Ground-state energy of soft matter on a line with the harmonic contact repulsion max(0, 1 − r/1.5)²

Identical classical particles lie on a line at mean density 1, with the pair energy v(r) = max(0, 1 − r/1.5)². They may coincide. Bound e₀, the infimum of the energy per particle e over all periodic configurations, with any cell and any number of particles in it.

Bounds are rounded outwards (lower ones down, upper ones up) after allowing for numerical error, which can move even a round value. Unless stated otherwise, gaps come from the printed bounds.

Poisson summation gives, for any smooth and rapidly falling radial h,
e = [ĥ(0) − h(0)]/2 + ½ Σ n (v − h)(r) + ½ Σ m ĥ(k),
where n is the mean number of partners at distance r, m ≥ 0 is the Bragg intensity at |k| > 0 (1 for each reciprocal vector of a lattice), and transforms use exp(−2πik·x). The first term is Cohn and Kumar's bound if h ≤ v and ĥ ≥ 0. Numerically v̂(0) = 1.000, and v̂ stays above −10⁻⁵ up to k = 4.

The best trial crystal from a wider scan, and four of its rivals, with each pair on a site costing v(0) = 1. Both v and e use the unrounded r, and e covers all shells, with the tail bounded.
crystal | per site | first three r (n) on other sites | v(r) | e, at most
evenly spaced | 1 | 1 (2), 2 (2), 3 (2) | 0.111, 0, 0 | 0.1111112
evenly spaced | 2 | 2 (4), 4 (4), 6 (4) | 0, 0, 0 | 0.501
evenly spaced | 3 | 3 (6), 6 (6), 9 (6) | 0, 0, 0 | 1.001
evenly spaced | 4 | 4 (8), 8 (8), 12 (8) | 0, 0, 0 | 1.51
evenly spaced | 5 | 5 (10), 10 (10), 15 (10) | 0, 0, 0 | 2.01
Here v is convex, so Jensen's inequality for the j-th neighbours, whose mean distance is j, already proves even spacing optimal. What follows shows how well the Fourier method recovers that.

A certificate of degree 3. With x = 0.5πr² and y = πk²/0.5, the transform takes x, x², x³ times e⁻ˣ to 0.5 − y, 0.75 − 3y + y², 1.875 − 11.25y + 7.5y² − y³ times 0.5^(−1/2) e⁻ʸ. So
h = (0.612 + 0.0248x − 0.0309x² − 0.0111x³) e⁻ˣ has
ĥ = 0.5^(−1/2) (0.5804125 + 0.192775y − 0.11415y² + 0.0111y³) e⁻ʸ.
Interval arithmetic proves h ≤ v and ĥ ≥ 0. It's nearly tight at r = 0.86 (v = 0.1820, h = 0.1820), r = 1.28 (v = 0.02151, h = 0.02150) and k = 0.97 (ĥ = 9.2×10⁻⁵). With ĥ(0) = 0.82083 it gives e₀ ≥ 0.1044.

Higher degrees, verified in the same way, with the best of five widths. Gaps are relative to the upper bound. The shells (uncertified) are the first with a weight over 0.001 in the relaxed optimum, the cheapest n, m ≥ 0 that obey Poisson's formula to that degree. No configuration need have them.
degree | x/πr² | r (n) | k (m) | lower bound | gap | seconds (for that width)
3 | 0.5 | 0.855 (0.95), 1.283 (1.62) | 0.973 (2.27) | 0.10452 | 5.9% | 0.05
7 | 0.8 | 0.856 (1.05), 1.315 (1.46), 2.31 (2.55) | 0.878 (1.21), 1.388 (1.41) | 0.10738 | 3.4% | 0.06
15 | 0.8 | 0.888 (1.19), 1.062 (0.020), 1.333 (1.25) | 0.894 (1.24), 1.343 (1.18) | 0.10761 | 3.2% | 0.1
27 | 1 | 0.894 (1.24), 1.342 (1.24), 2.236 (2) | 0.894 (1.24), 1.341 (1.24) | 0.10761 | 3.2% | 0.2
Degree 41 gave no better verified bound. So 0.10761 ≤ e₀ ≤ 0.1111112.

The gap, from unrounded values, shell by shell in the best trial state:
shell | n or m | share of gap
r = 1 | 2 | under 0.1%
r = 2 | 2 | 53.3%
r = 3 | 2 | 1.3%
k = 1 | 2 | 19.7%
k = 2 | 2 | 24.9%
k = 3 | 2 | 0.8%
Farther shells supply under 0.1%.

The last h also proves e₀ ≥ 0.41428ρ − 0.30667 at every density ρ.

The relaxed optimum ignores that particles are indivisible. Its shells, unrounded, give the count X in a random interval of length 1.3 the variance 0.111, but an integer with that mean has at least 0.21. Averaging (X − 1)(X − 2) ≥ 0 gives Yamada's condition Σ n γ(r) ≥ 0.6, where γ is the overlap of two such windows, which ends at r = 1.3. So h + λγ ≤ v adds 0.3λ to the bound. With λ ≈ 0.44 and a new h of degree 27, 0.1110783 ≤ e₀ ≤ 0.1111112, which closes 99% of the gap. The first shells move to r (n) = 1 (2), 2 (2), 3 (2), 4 (2).